Rydberg blockade on a 20-site patch of the maple-leaf lattice, at detuning Δ = 6

20 atoms sit on a triangular grid of spacing 1 (dots are empty):
   .   .   1   .   .
 .   .   2   3   4   5
   6   7   8   9  10
11  12  13   .  14   .
   .  15  16  17   .
 .  18  19  20   .   .
A radius of 1.9 blockades 65 pairs. No such pair may be doubly excited. In units of half the Rabi frequency, H = −Σ σˣᵢ − Δk on the allowed configurations, where k counts excited atoms and Δ = 6. Bound the lowest energy E₀.

Bounds, including those on Hψ/ψ, ⟨k⟩ and the cliques' levels, are rounded outwards (lower ones down, upper ones up). Widths come from the printed bounds.

Keeping the blockade only inside the cliques {1,2,3,8}, {4,5,9,10}, {6,7,11,12}, {13}, {14}, {15,18}, {16,17,19,20} enlarges the space, which can only lower the energy. Each clique is then a superatom whose drive grows as √size, with lowest level −(6 + √(36 + 4×4))/2 > −6.606, −(6 + √(36 + 4×2))/2 > −6.317 and −(6 + √(36 + 4×1))/2 > −6.163, so E₀ ≥ −4×6.606 − 6.317 − 2×6.163 = −45.067.

Off-diagonal elements are ≤ 0, so E₀ ≥ min Hψ/ψ for any ψ > 0 (Barta). The N(k) configurations with k excitations leave at most F(k) atoms free to be excited. Take ψ = 2.2ᵏ. Then Hψ/ψ (last column) is lowest for an excited set that leaves the most free:
k | N | such a set | its free atoms | F | −k/2.2 − 6k − 2.2F ≥
0 | 1 | {} | {1…20} | 20 | −44
1 | 20 | {5} | {1,2,3,6,7,8,11…20} | 16 | −41.66
2 | 125 | {18,20} | {1…11,13,14} | 13 | −41.51
3 | 299 | {11,18,20} | {1…5,8,9,10,13,14} | 10 | −41.37
4 | 282 | {5,14,18,20} | {1,2,3,6,7,11,13} | 7 | −41.22
5 | 106 | {1,5,14,18,20} | {6,7,11,13} | 4 | −41.08
6 | 18 | {5,11,13,14,18,20} | {1,3} | 2 | −43.13
7 | 2 | {1,5,11,13,14,18,20} | {} | 0 | −45.19
So this ψ gives E₀ ≥ −45.19. From above, ψ = 8.6ᵏ weights the rows by N×73.96ᵏ, mostly k = 6 (10.8%) and k = 7 (88.4%). The unrounded weights give ⟨k⟩ ≥ 6.874, so E₀ ≤ −(6 + 2/8.6)⟨k⟩ ≤ −42.84.

Now let ψ be any function of k. Barta gives E₀ ≥ −44.23 if every ratio r(k) = ψ(k+1)/ψ(k) has F(k)r(k) ≤ 44.23 − 6k − k/r(k−1). Rounding each down:
  r(0) = 44.23/20 → 2.211
  r(1) = (44.23 − 6 − 1/2.211)/16 → 2.361
  r(2) = (44.23 − 12 − 2/2.361)/13 → 2.414
  r(3) = (44.23 − 18 − 3/2.414)/10 → 2.498
  r(4) = (44.23 − 24 − 4/2.498)/7 → 2.661
  r(5) = (44.23 − 30 − 5/2.661)/4 → 3.087
  r(6) = (44.23 − 36 − 6/3.087)/2 → 3.143
and finally 44.23 − 42 − 7/3.143 ≈ 0.0028 ≥ 0. This is a tridiagonal eigenproblem with squared off-diagonals (k+1)F(k) = 20, 32, 39, 40, 35, 24, 14. Rayleigh's upper bound replaces F(k) by its mean (k+1)N(k+1)/N(k), giving 20, 2²×125/20 ≈ 25.0, 3²×299/125 ≈ 21.5, 4²×282/299 ≈ 15.1, 5²×106/282 ≈ 9.40, 6²×18/106 ≈ 6.11, 7²×2/18 ≈ 5.44.

Barta's and Rayleigh's bounds, each optimized separately, with parameters counted after symmetry and widths relative to the 1.2907 that driving provably gains below −42:
  ψ(k), from the two tridiagonal eigenvalues (7 parameters): [−44.2278, −42.8559], 106%
  a factor per excited atom (20 parameters, 0.2 s): [−43.3795, −43.2906], 6.9%
  × a function of k (26 parameters, 0.3 s): [−43.2964, −43.2906], 0.45%
  × a factor per free atom (45 parameters, 1 s): [−43.29088, −43.29070], 0.014%
  eigenvector (all 853 configurations): [−43.29071, −43.29070]

Eigenvectors also give E₀ ≥ −41.5933 at Δ = 5.75 and −44.9921 at 6.25. By concavity in Δ, the ground state's ⟨k⟩ lies between 4(43.2907 − 41.5933) = 6.7896 and 4(44.9921 − 43.2907) = 6.8056. So a measurement finds one of the 2 maximum independent sets with probability ≥ ⟨k⟩ − 6 ≥ 0.7896 (numerically 0.81).